Spin-3/2 Ising model on the cubic lattice of linked octahedra, with J₁, J₂, h and D

The infinite cubic lattice of linked octahedra consists of the integer points (x, y, z) with exactly two coordinates divisible by 3, with metric R² = x² + y² + z². Each site has a doubled spin S = ±1 or ±3, and H = Σ J SᵢSⱼ + Σ D Sᵢ² − Σ h Sᵢ, counting each pair once, with couplings labelled by symmetry class.

class | R² | example | pairs per site
1 | 1 | (1,0,0) to (2,0,0) | 1/2
2 | 2 | (1,0,0) to (0,1,0) | 2

Bound the ground-state energy per site, E₀, for (J₁, J₂, h, D) = (12, 2, 54, 5), (5, 2, 26, −1) and (3, 3, 42, 2).

With spatial averages M = ⟨S⟩, Q = ⟨S²⟩ and C = ⟨SᵢSⱼ⟩, the energy per site is E = (1/2)J₁C₁ + 2J₂C₂ − hM + DQ. An inequality that holds in every state of a small cluster can be averaged over all the cluster's symmetry images. That makes it a linear constraint on these moments in any configuration, periodic or not. Below, a, b, c, … are the values on a cluster's sites, in order, and brackets give the classes of their pairs. Each step adds a constraint that the last optimum violates, and minimizes E again. The steps were picked from a wider search, with the final certificate known.

For (12, 2, 54, 5), E = −54M + 5Q + 6C₁ + 4C₂. Term by term, E ≥ −247 at the moments (M, Q, C₁, C₂) = (3, 1, −9, −9).
On the site a (1,0,0), ⟨(a−2)²⟩ = 4 − 4M + Q ≥ 1, as the sum is odd, so L₁ = 3 − 4M + Q ≥ 0. It was −8 at the last optimum; now linear programming gives E ≥ −207 at (3, 9, −9, −9).
On (1,0,0), (2,0,0) [in class 1], (a+b−3)² ≥ 1 gives L₂ = 4 − 6M + Q + C₁ ≥ 0. It was −14; now E ≥ −123 at (3, 9, 5, −9).
On (1,0,0), (0,1,0) [in class 2], (a+b−3)² ≥ 1 gives L₃ = 4 − 6M + Q + C₂ ≥ 0. It was −14; now E ≥ −81 at (2/3, 9, −9, −9).
On the sites of L₂, (a+b−1)² ≥ 1 gives L₄ = −2M + Q + C₁ ≥ 0. It was −4/3; now E ≥ −79 at (1, 9, −7, −7).
On the sites of L₂, −3a − 3b + ab ≥ −9 in all 4² states, so L₅ = 9 − 6M + C₁ ≥ 0. It was −4; now E ≥ −301/5 at (2/5, 37/5, −33/5, −9).
On the equilateral triangle a (1,0,0), b (0,1,0), c (0,0,1) [all pairs in class 2], (a+b+c−4)² ≥ 1 gives L₆ = 5 − 8M + Q + 2C₂ ≥ 0. It was −44/5; now E ≥ −53 at (2, 5, 3, 3).
On the sites of L₆, (a+b+c−6)² ≥ 1 gives L₇ = 35 − 36M + 3Q + 6C₂ ≥ 0. It was −4; now E ≥ −157/3 at (5/3, 5, 1, 5/3).
The certificate is E + 157/3 = 3L₂ + 3L₅ + (3/2)L₆ + (1/6)L₇, in which no term is negative. From above, a search of periodic cells suggests S = −1 where x + y + 3z ≡ 0 mod 6; S = +1 for 1, 5; otherwise S = +3 (12-site cell). Per cell SᵢSⱼ sums to 6 over 6 and 40 over 24 pairs, which matches the optimum, so E₀ = −157/3.
Relative to the ordering energy (a uniformly random configuration’s energy minus this one’s), 25 + 157/3 = 232/3, the gap went 252%, 200%, 91%, 37%, 34%, 10%, 0.86%, 0, and dropping one constraint reopens it to 7.3% (L₂), 16% (L₅), 5.2% (L₆) or 0.86% (L₇). For general couplings the multipliers are D − J₂ on L₂, (J₁ + 2J₂ − 2D)/2 on L₅, (3J₁ + 12J₂ − h)/4 on L₆ and (h − 3J₁ − 8J₂)/12 on L₇. Varying h alone, the proof holds for 52 ≤ h ≤ 60. Below 52 the structure is beaten by S = +1 at (−1,0,0), (2,0,0); S = −1 at (0,0,−1), (0,2,0), (0,0,1), (0,1,3); otherwise S = +3, with periods (3,3,0), (3,0,3), (0,3,3) (12-site cell), with moments (4/3, 5, −1, 1/3).

For (5, 2, 26, −1), E = −26M − Q + (5/2)C₁ + 4C₂. With L₁ to L₇, E ≥ −119/2 at (0, 9, −9, −7).
On the sites of L₆, (a+b+c−2)² ≥ 1 gives L₈ = 1 − 4M + Q + 2C₂ ≥ 0. It was −4; now E ≥ −109/2 at (1, 9, −3, −3).
The certificate is E + 109/2 = (5/2)L₅ + (3/4)L₆ + (5/4)L₈ + 3(9 − Q). Take S = −3 at (0,0,−1), (2,0,0), (0,0,1), (1,0,3); otherwise S = +3, with periods (3,3,0), (3,0,3), (0,3,3) (12-site cell). Per cell SᵢSⱼ sums to −18 over 6 and −72 over 24 pairs, which matches the optimum, so E₀ = −109/2.
Relative to the ordering energy, −5 + 109/2 = 99/2, the gap went 10%, 0, and dropping one constraint reopens it to 20% (L₅), 2.0% (L₆) or 10% (L₈). The simpler choice of S = +3 everywhere has moments (3, 9, 9, 9), so the certificate's nonzero terms are L₆ = 8 and L₈ = 16, and it lies (3/4)·8 + (5/4)·16 = 26 above the lower bound.

For (3, 3, 42, 2), E = −42M + 2Q + (3/2)C₁ + 6C₂. With L₁ to L₈, E ≥ −105/2 at (5/3, 9, 1, −1/3).
On the sites of L₃, −3a − 3b + ab ≥ −9 in all 4² states, so L₉ = 9 − 6M + C₂ ≥ 0. It was −4/3; now E ≥ −299/6 at (5/3, 19/3, 1, 1).
The certificate is E + 299/6 = (3/2)L₅ + (3/4)L₆ + (5/12)L₇ + 2L₉. Take S = −1 at (0,0,−1), (2,0,0), (0,0,1), (1,0,3); otherwise S = +3, with periods (3,3,0), (3,0,3), (0,3,3) (12-site cell). Per cell SᵢSⱼ sums to 6 over 6 and 24 over 24 pairs, which matches the optimum, so E₀ = −299/6.
Relative to the ordering energy, 10 + 299/6 = 359/6, the gap went 4.5%, 0, and dropping one constraint reopens it to 4.5% (L₅), 1.7% (L₆), 2.8% (L₇) or 4.5% (L₉). For general couplings the multipliers are J₁/2 on L₅, (3J₁ + 12J₂ − h)/4 on L₆, (h + 4D − 3J₁ − 12J₂)/12 on L₇ and 2J₂ − 2D on L₉. Varying h alone, the proof holds for 37 ≤ h ≤ 45. Below 37 the structure is beaten by S = −3 at (0,0,−1), (2,0,0), (0,0,1), (1,0,3); otherwise S = +3, with periods (3,3,0), (3,0,3), (0,3,3) (12-site cell), with moments (1, 9, −3, −3).

The searches whose results were kept took 0.1 s.